Is there a bond in the 6hσ state of BHe⁶⁺?

An electron in ℝ³ has H = −½Δ − 5/r_A − 2/r_B in atomic units, with A and B fixed R apart. In ξ = (r_A+r_B)/R and η = (r_B−r_A)/R, the level that becomes 6h in the united atom, 6hσ, has axial angular momentum m = 0, no node in ξ and 5 nodes in η. With its energy E(R), does W = E + 10/R have a well, or dip under its limit at infinite R?

Bounds are rounded outwards (lower ones down, upper ones up), with distances after "good to" rounded up. The percentage and the limit on t come from the printed numbers, and are rounded down.

The levels 1sσ, 2pσ, … differ only in η nodes and never cross. At large R the first 5 go to A's n = 1 to 4 and B's n = 1, so 6hσ ends at −1/2 on B (in a tie B's state is lower, as it feels the larger neighbour), with n = 2 and parabolic numbers n₁ = 0, n₂ = 1. There W ≈ −1/2 + 5/R − 15/(2R²) − 15/(2R³) (uncertified), which repels at long range through the charges 5 and 1 of the fragments.

With E = −2p²/R², 2r_Ar_B(H−E) is the sum of X = −∂(ξ²−1)∂ + p²(ξ²−1) − 7Rξ on ξ > 1 and Y = −∂(1−η²)∂ + p²(1−η²) − 3Rη on |η| < 1. X's lowest eigenvalue α and Y's sixth β grow with p and cancel at the level, so 6hσ lies above a trial energy exactly when α + β > 0 there. On Laguerre and Legendre series, X and Y are diagonal plus a sum of squares. Dropping the squares beyond a cut gives exact floors under α and β, and zeroing the coefficients beyond it gives ceilings. At R = 13.3, cuts at N Laguerre and L Legendre terms give:
N | L | W ≥ | W ≤ | above −1/2?
2 | 7 | −2.345 | −0.006 | undecided
2 | 9 | −0.934 | −0.125 | undecided
2 | 11 | −0.185 | −0.172 | yes
3 | 13 | −0.178 | −0.176 | yes

By the virial theorem the product RE falls as R grows, with slope −⟨−½Δ⟩. So a floor under E at R keeps W ≥ −1/2 inwards as far as (RE + 10)/(−1/2). From R = 80:
E(80) ≥ −0.564, so RW ≥ 80×(−0.564) + 10 = −35.12, good to 70.3.
E(70.3) ≥ −0.573, so RW ≥ 70.3×(−0.573) + 10 = −30.2819, good to 60.6.
E(60.6) ≥ −0.585, so RW ≥ 60.6×(−0.585) + 10 = −25.451, good to 51.
E(51) ≥ −0.602, so RW ≥ 51×(−0.602) + 10 = −20.702, good to 41.5.
E(41.5) ≥ −0.625, so RW ≥ 41.5×(−0.625) + 10 = −15.9375, good to 31.9.
E(31.9) ≥ −0.665, so RW ≥ 31.9×(−0.665) + 10 = −11.2135, good to 22.5.
E(22.5) ≥ −0.739, so RW ≥ 22.5×(−0.739) + 10 = −6.6275, good to 13.3.
E(13.3) ≥ −0.929, so RW ≥ 13.3×(−0.929) + 10 = −2.3557, good to 4.8.
E(4.8) ≥ −0.811, so RW ≥ 4.8×(−0.811) + 10 = 6.1072, which isn't negative.
These 9 steps (90 ms) prove W ≥ −1/2 for all R ≤ 80. They exclude neither a well above −1/2 nor one beyond 80. The 5/R alone would allow steps of 5/(1/2) ≈ 10; the first is 9.7, and the shortest but the last 8.5.

At R = 13.3, E ≤ −0.9283 lies at least 0.428 under −1/2, which is at least 56.9% of the repulsion 10/13.3. Multiplying both charges by t and dividing R by t multiplies E by t² and the repulsion by t³, so 6hσ would dip under its limit for t < 0.569.